# A lower bound from sets of anticommuting Pauli strings: one N–Se σ bond and one lone pair of the molecule N[Se]N with its Se–N3 bond stretched to 2.45 Å

The molecule H₄N₂Se (SMILES N[Se]N, with its heavy atoms numbered from the left), with its Se–N3 bond stretched from 1.87 to 2.45 Å. We keep 4 electrons in 3 localized RHF/def2-SVP orbitals, and freeze the other 48. Filled in the mean field: 1 = σ(Se–N3), 2 = p(Se). Empty: 3 = σ*(Se–N3). Only the repulsion integrals that round to at least 20 millihartree in size are kept, and the mean field of the others is included in h.

H = Σ h_pq E_pq + ½ Σ (pq|rs) (E_pq E_rs − δ_qr E_ps), where E_pq = a†_p↑ a_q↑ + a†_p↓ a_q↓. It is defined by these rounded integrals, in units of 5 millihartree, with h_pq = h_qp and (pq|rs) = (qp|rs) = (rs|pq). Any others are zero.
h11 = −299, h22 = −276, h33 = −247, h13 = −16
(11|11) = 94, (11|22) = 58, (11|33) = 84, (22|22) = 86, (22|33) = 63, (33|33) = 82
(13|13) = 29
(11|13) = −16, (22|13) = 16, (33|13) = −10

Proved bounds are rounded outwards, and the gaps between them come from the printed numbers. Means, estimates and other approximate numbers below are rounded one at a time, so a list of them can miss its exact total in the last digit, and one that shows as zero may just be small. The bounds and gains that are used to compare choices come from unrounded coefficients, so a proof with rounded ones can differ from them. Choices that are combined are tuned again together, so their gains do not simply add.

The aim is to bound the lowest energy E with two up and two down electrons from below, mainly by using which terms of H anticommute.

## Pauli strings

Give each spin orbital a qubit, and write a string as its 3 up qubits, a dot and its 3 down qubits. The Jordan–Wigner mapping turns an occupation into (1 − Z)/2, and a hop a†_p a_q + a†_q a_p into (XZ…ZX + YZ…ZY)/2, running from p to q. With fixed numbers of up and down electrons, exchanging X and Y in a half that has an even number of each, as all of ours do, leaves a string's mean unchanged, and so does exchanging the two halves, in a ground state that is even or odd under reversing all spins. So we may add up the coefficients of such equivalent strings, and later use whichever of them is convenient. Then E is the mean, in that ground state, of
−566 + 124.5 ZII·III + 112 IZI·III + 73.5 IIZ·III + 29 ZZI·III + 27.5 ZIZ·III + 23.5 ZII·ZII + 29 ZII·IZI + 42 ZII·IIZ + 31.5 IZZ·III + 21.5 IZI·IZI + 31.5 IZI·IIZ + 20.5 IIZ·IIZ − 16 XIX·III − 26 XZX·III + 16 XZX·ZII − 16 XZX·IZI + 10 XZX·IIZ + 29 XZX·XZX

Each string P has P² = 1, so 1 ± P = (1 ± P)²/2 is a square. Bounding every string by itself gives E ≥ −566 − 679 = −1245.

## A trial state

H is small enough to diagonalize numerically, so we use the ground state and its energy to choose a short trial state, allowing up to nine configurations and 36 determinants in all. For an upper bound, mix these configurations, where |220⟩ means a†_1↑ a†_1↓ a†_2↑ a†_2↓ acting on the vacuum, and so on:
φ1 = |220⟩
φ2 = |022⟩
The determinant |220⟩ has the energy −2·299 − 2·276 + 94 + 86 + 4·58 = −738. By the Slater–Condon rules, the lower triangle of ⟨φi|H + 738|φj⟩ is
φ1: 0
φ2: 29, 112
Take ψ = 20 φ1 − 5 φ2. Then ⟨ψ|H + 738|ψ⟩ = −3000 and ⟨ψ|ψ⟩ = 425, so E ≤ −738 − 3000/425 ≤ −745.05.

## Using the numbers of electrons

A term c P wastes |c| + c ⟨P⟩, which we work out, like the later slacks and sums of squares, from unrounded means. In ψ, the strings with only Z waste about 400.6, and the others waste 99.4. But the numbers of electrons are fixed, so
M↑ = 1 + ZII·III + IZI·III + IIZ·III
is zero. So we can add ½ (M B + B M) for any B, which is the product M B without the pairs of strings that anticommute. Each string in B adds its coefficient to all its products with a single Z, so it can reduce several of them at once. We can also subtract a product (1 ± P)(1 ± P′) of commuting strings, which is a square, and wastes little if one factor nearly vanishes in ψ. We let B have a constant, each single Z and each hop with a nonzero (pq|rr), and allow every product in which P and P′ are single Z, or are ZZ that share a Z. We expect good multiples to cancel the strings whose signs are wrong for ψ, and to leave large ones with the right sign, as the next step will need those. To find the multiples, we don't use ψ, but look ahead, and tune them for a high bound together with sets of anticommuting strings of any size, with a small penalty on the products. We keep those multiples throughout, though others may suit single strings or pairs better. With multiples that were tuned numerically, together with anticommuting sets, adding
M↑ (−54.75 − 10.75 ZII·III − 18.5 IZI·III − 13 IIZ·III − 23.5 III·ZII − 16 III·IZI − 15.5 III·IIZ + 16 XZX·III + 10 III·XZX)
and subtracting
5.5(1 + IZI·III)(1 + III·IZI) + 5(1 − IIZ·III)(1 − III·IIZ)
leaves the constant −673.5 and these strings.

| string | coefficient | mean in ψ |
| --- | --- | --- |
| ZII·III | 35.5 | −0.88 |
| IZI·III | 11.75 | −1.00 |
| IIZ·III | 0.25 | 0.88 |
| ZZI·III | −0.25 | 0.88 |
| ZIZ·III | 3.75 | −1.00 |
| ZII·IZI | −10.5 | 0.88 |
| ZII·IIZ | 3 | −1.00 |
| XZX·ZII | 26 | 0.00 |
| XZX·IZI | −6 | 0.00 |
| XZX·IIZ | 20 | 0.00 |
| XZX·XZX | 29 | −0.47 |

The products waste about 1.2. Now the strings with only Z waste about 5.9 and the others 67.4, and bounding each by itself gives E ≥ −673.5 − 146 = −819.5.

## Pairs of anticommuting strings

Two strings anticommute when the number of places at which they have different letters, neither of them I, is odd. If all the strings in A = Σ c P anticommute with each other, their cross terms cancel and A² = Σ c². So for any r ≥ √(Σ c²), r + A ≥ (r + A)²/2r ≥ 0, and the whole set costs r in place of Σ |c|. We take r to be that root, rounded up. A small term x that joins a large term z then adds only about x²/2z. So we expect a string whose mean is small to do best with a partner that is large and already has the right sign. A large string can be divided among several sets, and it is best divided in proportion to the sizes of its partners.

Searching numerically through the 23 inequivalent pairs for the best bound, and then dropping any that add little, gives these.

| set | r | slack in ψ |
| --- | --- | --- |
| −10.5 ZII·IZI + 12.4 XZX·ZII | 16.25 | 6.99 |
| 14.7 ZII·III + 12.4 XZX·IIZ | 19.24 | 6.27 |
| 3 ZII·IIZ + 2.5 IIZ·XZX | 3.91 | 0.91 |
| −6 XZX·IZI + 5.1 IIZ·XZX | 7.88 | 7.88 |
| 20.8 ZII·III + 17.6 XZX·XZX | 27.25 | 0.61 |
| 13.6 XZX·ZII + 11.4 XZX·XZX | 17.75 | 12.39 |

That leaves, outside any set,
11.75 IZI·III + 0.25 IIZ·III − 0.25 ZZI·III + 3.75 ZIZ·III
whose sizes add up to 16, with a slack of about 0.50 in ψ.
Hence E ≥ −673.5 − 16.25 − 19.24 − 3.91 − 7.88 − 27.25 − 17.75 − 16 = −781.78.

## Larger sets

The same square shows that the means of anticommuting strings obey the uncertainty relation Σ ⟨P⟩² ≤ 1. The bound above, with its best shares, would be reached if each string had the mean −c/r of its set, or ±1 outside any set. A larger set can help only if those means break the relation. Repeat the numerical search, with sets of any size. Its result includes three larger sets. The table has those, and for comparison four random sets, cut to their three largest strings. The last column is what each would add alone to the pairs' bound (computed, not proved).

| source | strings | means that reach the bound | their sum of squares | the same sum in ψ | gain |
| --- | --- | --- | --- | --- | --- |
| the search | ZII·III, XZX·ZII, XZX·XZX | −0.76, −0.76, −0.65 | 1.58 | 1.00 | 9.3 |
| the search | ZII·IZI, XZX·IIZ, XZX·XZX | 0.65, −0.65, −0.65 | 1.25 | 1.00 | 0.3 |
| the search | ZII·IIZ, XZX·IZI, IIZ·XZX | −0.76, 0.76, −0.65 | 1.58 | 1.00 | 1.7 |
| random | IIZ·III, XZX·IIZ, XZX·XZX | −1.00, −0.65, −0.65 | 1.83 | 1.00 | 0.1 |
| random | ZZI·III, XZX·IIZ, XZX·XZX | 1.00, −0.65, −0.65 | 1.83 | 1.00 | 0.1 |
| random | ZII·IZI, XZX·ZII, XZX·XZX | 0.65, −0.76, −0.65 | 1.42 | 1.00 | 4.7 |
| random | ZII·IIZ, XZX·ZII, IZI·XZX | −0.76, −0.76, 0.76 | 1.75 | 1.00 | 1.9 |

In full, that search gives these sets.

| set | r | slack in ψ |
| --- | --- | --- |
| 3 ZII·IIZ − 6 XZX·IZI + 6.7 IIZ·XZX | 9.49 | 6.49 |
| 35.5 ZII·III + 26 XZX·ZII + 20.9 XZX·XZX | 48.72 | 7.56 |
| −10.5 ZII·IZI + 13.3 XZX·IIZ + 8.1 XZX·XZX | 18.79 | 5.71 |

That leaves, outside any set,
11.75 IZI·III + 0.25 IIZ·III − 0.25 ZZI·III + 3.75 ZIZ·III
whose sizes add up to 16, with a slack of about 0.50 in ψ.
Hence E ≥ −673.5 − 9.49 − 48.72 − 18.79 − 16 = −766.5.

## Result

So −766.50 ≤ E ≤ −745.05 is proved for this Hamiltonian. The window is 21.45 wide (about 107 millihartree). Diagonalizing in floating point gives E ≈ −745.11, which isn't part of the proof.

# The same method for one C–N σ bond and one lone pair of the molecule C₂H₉N₃ (SMILES CNNCN) with its N3–C4 bond stretched to 1.90 Å

The molecule C₂H₉N₃ (SMILES CNNCN, with its heavy atoms numbered from the left), with its N3–C4 bond stretched from 1.46 to 1.90 Å. We keep 4 electrons in 3 localized RHF/6-31G* orbitals, and freeze the other 38. Filled in the mean field: 1 = sp(N3), 2 = σ(N3–C4). Empty: 3 = σ*(N3–C4). Only the repulsion integrals that round to at least 20 millihartree in size are kept, and the mean field of the others is included in h.

H = Σ h_pq E_pq + ½ Σ (pq|rs) (E_pq E_rs − δ_qr E_ps), where E_pq = a†_p↑ a_q↑ + a†_p↓ a_q↓. It is defined by these rounded integrals, in units of 10 millihartree, with h_pq = h_qp and (pq|rs) = (qp|rs) = (rs|pq). Any others are zero.
h11 = −216, h22 = −211, h33 = −145, h12 = −18, h13 = −5, h23 = −34
(11|11) = 74, (11|22) = 48, (11|33) = 43, (22|22) = 61, (22|33) = 54, (33|33) = 55
(12|12) = 3, (13|13) = 3, (23|23) = 16
(11|12) = 3, (11|23) = 15, (22|12) = 3, (22|13) = 3, (22|23) = 7, (33|12) = 2, (33|13) = 2
(12|13) = 3

The aim is to bound the lowest energy E with two up and two down electrons from below, mainly by using which terms of H anticommute.

## Pauli strings

Give each spin orbital a qubit, and write a string as its 3 up qubits, a dot and its 3 down qubits. With fixed numbers of up and down electrons, exchanging X and Y in a half that has an even number of each, as all of ours do, leaves a string's mean unchanged, and so does exchanging the two halves, in a ground state that is even or odd under reversing all spins. So we may add up the coefficients of such equivalent strings, and later use whichever of them is convenient. Then E is the mean, in that ground state, of
−390.5 + 91 ZII·III + 88 IZI·III + 30 IIZ·III + 22.5 ZZI·III + 20 ZIZ·III + 18.5 ZII·ZII + 24 ZII·IZI + 21.5 ZII·IIZ + 19 IZZ·III + 15.25 IZI·IZI + 27 IZI·IIZ + 13.75 IIZ·IIZ − 26 XXI·III − 2 XXZ·III − 3 XXI·ZII − 3 XXI·IZI − 2 XXI·IIZ − 3 XIX·III − 2 XZX·III − 3 XZX·IZI − 2 XZX·IIZ − 34 IXX·III − 12 ZXX·III − 15 IXX·ZII − 7 IXX·IZI + 3 XXI·XXI + 6 XXI·XZX + 3 XZX·XZX + 16 IXX·IXX

Bounding every string by itself gives E ≥ −390.5 − 532.5 = −923.

## A trial state

H is small enough to diagonalize numerically, so we use the ground state and its energy to choose a short trial state, allowing up to nine configurations and 36 determinants in all. For an upper bound, mix these configurations, where |220⟩ means a†_1↑ a†_1↓ a†_2↑ a†_2↓ acting on the vacuum, and so on:
φ1 = |220⟩
φ2 = |202⟩
The determinant |220⟩ has the energy −2·216 − 2·211 + 74 + 61 + 4·48 − 2·3 = −533. By the Slater–Condon rules, the lower triangle of ⟨φi|H + 533|φj⟩ is
φ1: 0
φ2: 16, 106
Take ψ = 20 φ1 − 3 φ2. Then ⟨ψ|H + 533|ψ⟩ = −966 and ⟨ψ|ψ⟩ = 409, so E ≤ −533 − 966/409 ≤ −535.36.

## Using the numbers of electrons

A term c P wastes |c| + c ⟨P⟩, which we work out, like the later slacks and sums of squares, from unrounded means. In ψ, the strings with only Z waste about 250.3, and the others waste 137.3. But the numbers of electrons are fixed, so
M↑ = 1 + ZII·III + IZI·III + IIZ·III
is zero. So we can add ½ (M B + B M) for any B, which is the product M B without the pairs of strings that anticommute. With multiples that were tuned numerically, together with anticommuting sets, adding
M↑ (−19.5 − 8.75 ZII·III − 13.75 IZI·III − 1.25 IIZ·III − 9.25 III·ZII − 14.75 III·IZI − 12.25 III·IIZ + 2 XXI·III + 2 XZX·III + 12 IXX·III + 3 III·XXI + 9.75 III·IXX)
and subtracting
9.25(1 + ZII·III)(1 + III·ZII) + 0.5(1 + IZI·III)(1 + III·IZI) + 1.5(1 − IIZ·III)(1 − III·IIZ)
leaves the constant −445 and these strings.

| string | coefficient | mean in ψ |
| --- | --- | --- |
| ZII·III | 35 | −1.00 |
| IZI·III | 39 | −0.96 |
| ZIZ·III | 10 | −0.96 |
| IZZ·III | 4 | −1.00 |
| XXI·III | −21 | 0.00 |
| XXI·IIZ | 1 | 0.00 |
| XIX·III | −1 | 0.00 |
| XZX·IZI | −3 | 0.00 |
| XZX·IIZ | −2 | 0.00 |
| IXX·III | −12.25 | 0.00 |
| IXX·ZII | −5.25 | 0.00 |
| IXX·IZI | 2.75 | 0.00 |
| IXX·IIZ | 9.75 | 0.00 |
| XXI·XXI | 3 | 0.00 |
| XXI·XZX | 6 | 0.00 |
| XZX·XZX | 3 | 0.00 |
| IXX·IXX | 16 | −0.29 |

The products waste about 0.2. Now the strings with only Z waste about 2.2 and the others 81.3, and bounding each by itself gives E ≥ −445 − 174 = −619.

## Pairs of anticommuting strings

Searching numerically through the 103 inequivalent pairs for the best bound, and then dropping any that add little, gives these.

| set | r | slack in ψ |
| --- | --- | --- |
| 22.9 ZII·III − 21 XXI·III | 31.08 | 8.18 |
| 2 IZZ·III − 3 XZX·IZI | 3.61 | 1.61 |
| 2.2 ZII·III − 2 XZX·IIZ | 2.98 | 0.78 |
| 11.6 IZI·III − 10.85 IYY·III | 15.89 | 4.80 |
| 1.5 ZIZ·III − 1.4 IYY·III | 2.06 | 0.63 |
| 5.6 ZIZ·III − 5.25 IYY·ZII | 7.68 | 2.33 |
| 2.9 ZIZ·III + 2.75 IYY·IZI | 4 | 1.23 |
| 10.4 IZI·III + 9.75 IYY·IIZ | 14.26 | 4.32 |
| 3.3 ZII·III + 3 YYI·XXI | 4.46 | 1.16 |
| 6.6 ZII·III + 6 XZX·XXI | 8.92 | 2.32 |
| 2 IZZ·III + 3 XZX·XZX | 3.61 | 1.61 |
| 17 IZI·III + 16 IYY·IXX | 23.35 | 2.40 |

That leaves, outside any set,
XXI·IIZ − XIX·III
whose sizes add up to 2, with a slack of about 2.00 in ψ.
Hence E ≥ −445 − 31.08 − 3.61 − 2.98 − 15.89 − 2.06 − 7.68 − 4 − 14.26 − 4.46 − 8.92 − 3.61 − 23.35 − 2 = −568.9.

## Larger sets

Repeat the numerical search, with sets of any size. Its result includes nine larger sets. The table has the three with the largest r, and for comparison four random sets, cut to their three largest strings. The last column is what each would add alone to the pairs' bound (computed, not proved).

| source | strings | means that reach the bound | their sum of squares | the same sum in ψ | gain |
| --- | --- | --- | --- | --- | --- |
| the search | IZI·III, XXI·III, IYY·IIZ, IYY·IXX | −0.73, 0.67, −0.68, −0.68 | 1.92 | 1.00 | 9.7 |
| the search | IZI·III, XXI·III, IYY·III | −0.73, 0.67, 0.68 | 1.46 | 0.91 | 3.5 |
| the search | ZII·III, XXI·III, XZX·IZI, XZX·XXI | −0.74, 0.67, 0.83, −0.67 | 2.15 | 1.00 | 5.4 |
| random | IZZ·III, XXI·XXI, YYI·XZX | −0.55, −0.67, −0.67 | 1.22 | 1.00 | 0.1 |
| random | IXX·IZI, XZX·XZX, IYY·IXX | −0.68, −0.83, −0.68 | 1.63 | 0.09 | 1.0 |
| random | IIZ·IXX, YYI·YYI, IYY·IXX | −0.68, −0.67, −0.68 | 1.39 | 0.09 | 0.8 |
| random | XZX·YYI, YZY·YZY, IXX·IYY | −0.67, −0.83, −0.68 | 1.62 | 0.09 | 1.1 |

In full, that search gives these sets.

| set | r | slack in ψ |
| --- | --- | --- |
| 15.9 IZI·III − 5 XXI·III − 12.25 IYY·III | 20.69 | 5.49 |
| 6.8 IZI·III − 2.2 XXI·III − 5.25 IYY·ZII | 8.87 | 2.37 |
| 5.2 ZII·III + XXI·IIZ − YIY·III + 0.6 XXI·XZX | 5.43 | 0.23 |
| 16.3 ZII·III − 4.1 XXI·III − 1.6 XZX·IZI + 2 XZX·XXI | 17.01 | 0.71 |
| 13.5 ZII·III − 1.4 XZX·IZI + 3 YYI·XXI + 1.7 XXI·XZX + 1.7 YZY·XXI | 14.11 | 0.61 |
| 4 IZZ·III − 1.4 XXI·III − 2 XZX·IIZ + 3 XZX·XZX | 5.57 | 1.57 |
| 5.8 ZIZ·III − 1.8 XXI·III + 2.75 IYY·IZI + 3.5 IYY·IXX | 7.53 | 0.96 |
| 16.3 IZI·III − 5.2 XXI·III + 7.75 IYY·IIZ + 9.9 IYY·IXX | 21.24 | 2.75 |
| 4.2 ZIZ·III − 1.3 XXI·III + 2 IYY·IIZ + 2.6 IYY·IXX | 5.49 | 0.71 |

Hence E ≥ −445 − 20.69 − 8.87 − 5.43 − 17.01 − 14.11 − 5.57 − 7.53 − 21.24 − 5.49 = −550.94.

## Result

So −550.94 ≤ E ≤ −535.36 is proved for this Hamiltonian. The window is 15.58 wide (about 156 millihartree). Diagonalizing in floating point gives E ≈ −535.53, which isn't part of the proof.

# The same method for one H–H σ bond and two empty orbitals of [H₂Al···H···H]⁺ with H1 2.84 Å from Al and 0.78 Å from H5

The reacting complex [H₂Al···H···H]⁺, with H1 2.84 Å from Al and 0.78 Å from H5, in a straight line. It lies in the yz plane. We keep 2 electrons in 4 localized RHF/6-31G* orbitals, and freeze the other 14. Filled in the mean field: 1 = σ(H1–H5). Empty: 2 = σ*(H1–H5), 3 = px(Al), 4 = pz(Al). Only the repulsion integrals that round to at least 30 millihartree in size are kept, and the mean field of the others is included in h.

H = Σ h_pq E_pq + ½ Σ (pq|rs) (E_pq E_rs − δ_qr E_ps), where E_pq = a†_p↑ a_q↑ + a†_p↓ a_q↓. It is defined by these rounded integrals, in units of 10 millihartree, with h_pq = h_qp and (pq|rs) = (qp|rs) = (rs|pq). Any others are zero.
h11 = −142, h22 = −72, h33 = −50, h44 = −58, h14 = 6, h24 = −8
(11|11) = 63, (11|22) = 62, (11|33) = 16, (11|44) = 21, (22|22) = 65, (22|33) = 15, (22|44) = 20, (33|33) = 31, (33|44) = 28, (44|44) = 33
(12|12) = 17
(11|14) = −6, (22|14) = −6, (44|12) = 3

The aim is to bound the lowest energy E with one up and one down electron from below, mainly by using which terms of H anticommute.

## Pauli strings

Give each spin orbital a qubit, and write a string as its 4 up qubits, a dot and its 4 down qubits. With fixed numbers of up and down electrons, exchanging X and Y in a half that has an even number of each, as all of ours do, leaves a string's mean unchanged, and so does exchanging the two halves, in a ground state that is even or odd under reversing all spins. So we may add up the coefficients of such equivalent strings, and later use whichever of them is convenient. Then E is the mean, in that ground state, of
−120.5 + 20 ZIII·IIII − 49 IZII·IIII − 24.5 IIZI·IIII − 27.5 IIIZ·IIII + 22.5 ZZII·IIII + 8 ZIZI·IIII + 10.5 ZIIZ·IIII + 15.75 ZIII·ZIII + 31 ZIII·IZII + 8 ZIII·IIZI + 10.5 ZIII·IIIZ + 7.5 IZZI·IIII + 10 IZIZ·IIII + 16.25 IZII·IZII + 7.5 IZII·IIZI + 10 IZII·IIIZ + 14 IIZZ·IIII + 7.75 IIZI·IIZI + 14 IIZI·IIIZ + 8.25 IIIZ·IIIZ + 6 XXII·IIII − 3 XXIZ·IIII − 3 XXII·IIIZ + 6 XIZX·IIII − 6 XZZX·IIII + 6 XZZX·ZIII + 6 XZZX·IZII − 16 IXZX·IIII + 17 XXII·XXII

Bounding every string by itself gives E ≥ −120.5 − 391.5 = −512.

## A trial state

H is small enough to diagonalize numerically, so we use the ground state and its energy to choose a short trial state, allowing up to nine configurations and 36 determinants in all. For an upper bound, mix these configurations, where |2000⟩ means a†_1↑ a†_1↓ acting on the vacuum, and so on:
φ1 = |2000⟩
φ2 = |0200⟩
The determinant |2000⟩ has the energy −2·142 + 63 = −221. By the Slater–Condon rules, the lower triangle of ⟨φi|H + 221|φj⟩ is
φ1: 0
φ2: 17, 142
Take ψ = 10 φ1 − φ2. Then ⟨ψ|H + 221|ψ⟩ = −198 and ⟨ψ|ψ⟩ = 101, so E ≤ −221 − 198/101 ≤ −222.96.

## Using the numbers of electrons

A term c P wastes |c| + c ⟨P⟩, which we work out, like the later slacks and sums of squares, from unrounded means. In ψ, the strings with only Z waste about 223.4, because they can't all take their best signs at once, and the others waste 65.6. But the numbers of electrons are fixed, so
M↑ = −2 + ZIII·IIII + IZII·IIII + IIZI·IIII + IIIZ·IIII
is zero. So we can add ½ (M B + B M) for any B, which is the product M B without the pairs of strings that anticommute. With multiples that were tuned numerically, together with anticommuting sets, adding
M↑ (−14.75 + 3.5 ZIII·IIII + 3 IZII·IIII − 11.5 IIZI·IIII − 13 IIIZ·IIII − 2 IIII·ZIII − 16.25 IIII·IZII − 6.5 IIII·IIZI − 8.25 IIII·IIIZ + 1.25 XXII·IIII − 2.75 XZZX·IIII)
and subtracting
0.75(1 + ZIII·IIII)(1 + IIII·ZIII) + 0.5(1 + ZIII·IIII)(1 − IIII·IIZI) + 1.25(1 − IIZI·IIII)(1 − IIII·IIZI) + 12.75(1 + ZZII·IIII)(1 + ZIII·ZIII) + 0.25(1 + ZIIZ·IIII)(1 + ZIII·ZIII)
leaves the constant −124.5 and these strings.

| string | coefficient | mean in ψ |
| --- | --- | --- |
| ZIII·IIII | 0.25 | −0.98 |
| IZII·IIII | −37.25 | 0.98 |
| IIZI·IIII | −0.25 | 1.00 |
| IIIZ·IIII | 0.25 | 1.00 |
| ZZII·IIII | 16.25 | −1.00 |
| ZIIZ·IIII | 0.75 | −0.98 |
| IZZI·IIII | −1 | 0.98 |
| IZII·IIZI | −15.25 | 0.98 |
| IZII·IIIZ | −14.5 | 0.98 |
| IIZZ·IIII | −10.5 | 1.00 |
| IIZI·IIIZ | −0.75 | 1.00 |
| XXII·IIII | 3.5 | 0.00 |
| XXZI·IIII | 1.25 | 0.00 |
| XXIZ·IIII | −1.75 | 0.00 |
| XXII·IIIZ | −3 | 0.00 |
| XZIX·IIII | −2.75 | 0.00 |
| XIZX·IIII | 3.25 | 0.00 |
| XZZX·IIII | −0.5 | 0.00 |
| XZZX·ZIII | 6 | 0.00 |
| XZZX·IZII | 6 | 0.00 |
| IXZX·IIII | −16 | 0.00 |
| XXII·XXII | 17 | −0.20 |

The products waste about 0.0. Now the strings with only Z waste about 1.9 and the others 57.6, and bounding each by itself gives E ≥ −124.5 − 158 = −282.5.

## Pairs of anticommuting strings

Searching numerically through the 108 inequivalent pairs for the best bound, and then dropping any that add little, gives these.

| set | r | slack in ψ |
| --- | --- | --- |
| −5.7 IZII·IIZI + 3.5 XXII·IIII | 6.69 | 1.10 |
| −2 IZII·IIZI + 1.25 XXZI·IIII | 2.36 | 0.40 |
| −2.9 IZII·IIII − 1.75 XXIZ·IIII | 3.39 | 0.55 |
| −4.2 IZII·IIIZ − 3 XXII·IIIZ | 5.17 | 1.05 |
| 5.3 ZZII·IIII + 3.25 XIZX·IIII | 6.22 | 0.92 |
| −8.5 IIZZ·IIII + 6 XZZX·ZIII | 10.41 | 1.91 |
| −2 IIZZ·IIII + 1.5 XZZX·IZII | 2.5 | 0.50 |
| 10.95 ZZII·IIII − 6.7 IXZX·IIII | 12.84 | 1.89 |
| −15.2 IZII·IIII − 9.3 IYZY·IIII | 17.82 | 2.92 |
| −3.9 IZII·IIIZ − 2.75 IIII·XZIX | 4.78 | 0.96 |
| −6.4 IZII·IIIZ + 4.5 IZII·XZZX | 7.83 | 1.56 |
| −19.15 IZII·IIII + 11.8 YYII·XXII | 22.5 | 1.39 |
| −IZZI·IIII + 0.6 YYII·XXII | 1.17 | 0.07 |
| −7.55 IZII·IIZI + 4.6 YYII·XXII | 8.85 | 0.54 |

That leaves, outside any set,
0.25 ZIII·IIII − 0.25 IIZI·IIII + 0.25 IIIZ·IIII + 0.75 ZIIZ·IIII − 0.75 IIZI·IIIZ − 0.5 XZZX·IIII
whose sizes add up to 2.75, with a slack of about 1.02 in ψ.
Hence E ≥ −124.5 − 6.69 − 2.36 − 3.39 − 5.17 − 6.22 − 10.41 − 2.5 − 12.84 − 17.82 − 4.78 − 7.83 − 22.5 − 1.17 − 8.85 − 2.75 = −239.78.

## Larger sets

Repeat the numerical search, with sets of any size. Its result includes eleven larger sets. The table has the three with the largest r, and for comparison four random sets, cut to their three largest strings. The last column is what each would add alone to the pairs' bound (computed, not proved).

| source | strings | means that reach the bound | their sum of squares | the same sum in ψ | gain |
| --- | --- | --- | --- | --- | --- |
| the search | IZII·IIII, IXZX·IIII, YYII·XXII | 0.85, 0.52, −0.52 | 1.27 | 1.00 | 3.7 |
| the search | ZZII·IIII, XZZX·ZIII, IXZX·IIII | −0.85, −0.58, 0.52 | 1.34 | 1.00 | 1.8 |
| the search | IZII·IIIZ, XXII·IIII, IYZY·IIII, IZII·XZZX | 0.82, −0.52, 0.52, −0.58 | 1.55 | 0.96 | 2.3 |
| random | ZIII·IIII, XXII·IIII, YIZY·IIII | −1.00, −0.52, −0.52 | 1.55 | 0.96 | 0.1 |
| random | IZZI·IIII, IXZX·IIII, YYII·XXII | 0.85, 0.52, −0.52 | 1.27 | 1.00 | 0.2 |
| random | XXIZ·IIII, YZIY·IIII, ZIII·XZZX | 0.52, 0.58, −0.58 | 0.94 | 0.00 | 0.0 |
| random | XXIZ·IIII, XIZX·IIII, ZIII·XZZX | 0.52, −0.52, −0.58 | 0.88 | 0.00 | 0.0 |

In full, that search gives these sets.

| set | r | slack in ψ |
| --- | --- | --- |
| −6.6 IIZZ·IIII − 2.75 XZIX·IIII − 1.1 IXZX·IIII | 7.24 | 0.64 |
| 12.45 ZZII·IIII + 5.2 XZZX·ZIII − 2.1 IXZX·IIII | 13.66 | 1.21 |
| −3.2 IZII·IIZI + 1.25 XXZI·IIII − 0.5 IYZY·IIII | 3.48 | 0.34 |
| −7.65 IZII·IIZI − 3 XXII·IIIZ − 1.3 IYZY·IIII | 8.32 | 0.82 |
| 3.8 ZZII·IIII + 1.6 XIZX·IIII − 0.6 IYZY·IIII | 4.17 | 0.37 |
| −3.9 IIZZ·IIII + 1.65 XIZX·IIII − 0.7 IYZY·IIII | 4.3 | 0.40 |
| −4.2 IZII·IIIZ − 1.75 XXIZ·IIII − 0.8 IXZX·IIII + 2 IZII·XZZX | 5.04 | 0.92 |
| −8.5 IZII·IIIZ + 3.5 XXII·IIII − 1.6 IYZY·IIII + 4 IZII·XZZX | 10.16 | 1.83 |
| −1.8 IZII·IIIZ + 0.8 ZIII·XZZX − 0.3 IIII·IXZX + 0.8 XXII·YYII | 2.15 | 0.23 |
| −37.25 IZII·IIII − 6.3 IXZX·IIII + 14.5 YYII·XXII | 40.47 | 1.09 |
| −4.4 IZII·IIZI − 0.7 IXZX·IIII + 1.7 YYII·XXII | 4.77 | 0.12 |

That leaves, outside any set,
0.25 ZIII·IIII − 0.25 IIZI·IIII + 0.25 IIIZ·IIII + 0.75 ZIIZ·IIII − IZZI·IIII − 0.75 IIZI·IIIZ − 0.5 XZZX·IIII
whose sizes add up to 3.75, with a slack of about 1.04 in ψ.
Hence E ≥ −124.5 − 7.24 − 13.66 − 3.48 − 8.32 − 4.17 − 4.3 − 5.04 − 10.16 − 2.15 − 40.47 − 4.77 − 3.75 = −232.01.

## Result

So −232.01 ≤ E ≤ −222.96 is proved for this Hamiltonian. The window is 9.05 wide (about 91 millihartree). Diagonalizing in floating point gives E ≈ −223.02, which isn't part of the proof.